Quantum Max Cut on a graph with 7 vertices and 12 edges

On 7 qubits, hᵢⱼ = (1 − SWAPᵢⱼ)/2 projects on a singlet. Bound the top eigenvalue λ of Σ hᵢⱼ over the 12 edges 1–2, 1–5, 1–7, 2–3, 2–6, 3–4, 3–6, 3–7, 4–5, 4–7, 5–6, 6–7.

Bounds are rounded outwards (lower ones down, upper ones up). Percentages come from the printed bounds, and the share of λ that the matching achieves is rounded down.

Any state's score bounds λ from below. A maximum cut, {1,3,4,6} | {2,5,7}, misses 3–4, 3–6, and scores 10/2 as a product state. Singlets on the matching 1–7, 2–6, 3–4 leave 1/4 on the other edges, and score 3 + 9/4 = 5.25.

From above, a star of d edges has Σh ≤ (d+1)/2, so the positive parts of 2⟨h⟩ − 1 form a fractional matching. Its dual, yᵢ + yⱼ ≥ 1 with y = 1/2 on every vertex, gives λ ≤ (12 + 3.5)/2 = 7.75.

Squares of Hermitian operators are nonnegative, and expand by h² = h and {hᵢⱼ, hᵢₖ} = (hᵢⱼ + hᵢₖ − hⱼₖ)/2. Images are under (1 5)(2 4)(6 7).
  (10 − 6h₁₂ − 4h₁₅ − 5h₁₇)² = 100 − 57h₁₂ − 42h₁₅ − 50h₁₇ − 12h₂₅ − 15h₂₇ − 10h₅₇, weight 7, 2 images
  (9 − 5(h₁₂ + h₂₃) − 3h₂₆)² = 81 − 45(h₁₂ + h₂₃) − 30h₂₆ − 12.5h₁₃ − 7.5(h₁₆ + h₃₆), weight 4, 2 images
  (2 − (h₂₃ + h₃₄ + h₃₆ + h₃₇))² = 4 − 1.5(h₂₃ + h₃₄ + h₃₆ + h₃₇) − 0.5(h₂₄ + h₂₆ + h₂₇ + h₄₆ + h₄₇ + h₆₇), weight 56
  (8 − 4h₁₇ − 2(h₃₇ + h₄₇) − 5h₆₇)² = 64 − 30h₁₇ − 17(h₃₇ + h₄₇) − 35h₆₇ − 4(h₁₃ + h₁₄) − 10h₁₆ − 2h₃₄ − 5(h₃₆ + h₄₆), weight 8, 2 images
  (3 − 2(h₂₃ + h₂₆ + h₃₆))² = 9 − 6(h₂₃ + h₂₆ + h₃₆), weight 51, 2 images
The weighted sum is ≥ 0, with constant 2×7×100 + 2×4×81 + 56×4 + 2×8×64 + 2×51×9 = 4214. Dropping non-edges, each coefficient of −h should reach 590:
  1–2, 4–5: 7×57 + 4×45 = 579, short by 11 each
  1–5: 2×7×42 = 588, short by 2
  1–7, 5–6: 7×50 + 8×30 = 590
  2–3, 3–4: 4×45 + 56×1.5 + 8×2 + 51×6 = 586, short by 4 each
  2–6, 4–7: 4×30 + 56×0.5 + 8×17 + 51×6 = 590
  3–6, 3–7: 4×7.5 + 56×1.5 + 8×5 + 8×17 + 51×6 = 596
  6–7: 56×0.5 + 2×8×35 = 588, short by 2
Since h ≤ 1, λ ≤ (4214 + 34)/590 = 7.2.

Diagonalization certifies 6.52355 ≤ λ ≤ 6.52356. Measured from the lower end, the stars are 19% off and these squares 10%. At level k of a hierarchy, a semidefinite program finds the best sum of squares of degree-k polynomials in Paulis or swaps:
  Pauli level 1 (12 moments): λ ≤ 9.4843, 45% off
  swap level 1 (69 moments): λ ≤ 6.7301, 3.2% off
  Pauli level 2 (69 moments): λ ≤ 6.6836, 2.5% off
  swap level 2 (125 moments, 0.7 s): λ ≤ 6.52356, <0.001% off

Uncertified ⟨h⟩ at swap level 1 (in brackets, the top eigenstate), for one edge of each symmetry class: 0.69 (0.74) on 1–2, 0.56 (0.54) on 1–5, 0.69 (0.61) on 1–7, 0.53 (0.35) on 2–3, 0.53 (0.69) on 2–6, 0.34 (0.27) on 3–6, 0.63 (0.65) on 6–7. The relaxation puts 7.728 on the 21 pairs within {1…7}, where a total spin ≥ 1/2 allows (7 − 1)(7 + 3)/8 = 7.5. That constraint alone gives 6.5638, closing 81% of the gap.

Total spin 7/2 scores 0. For each lower total spin S, the top eigenvalue, and its bound from swap level 1 with ⟨hS²⟩ = S(S+1)⟨h⟩ imposed:
  S = 5/2, irrep [6,1], dimension 7 − 1 = 6: x/2 ≈ 3.107, where x³ − 12x² + 44x − 50 = 0; bound 3.108
  S = 3/2, irrep [5,2], dimension 21 − 7 = 14: 5.245; bound 5.281
  S = 1/2, irrep [4,3], dimension 35 − 21 = 14: 6.524; bound 6.553
Only S = 1/2 has a bound reaching λ.

By the printed squares alone, the matching achieves 5.25/7.2 ≥ 72.9% of λ.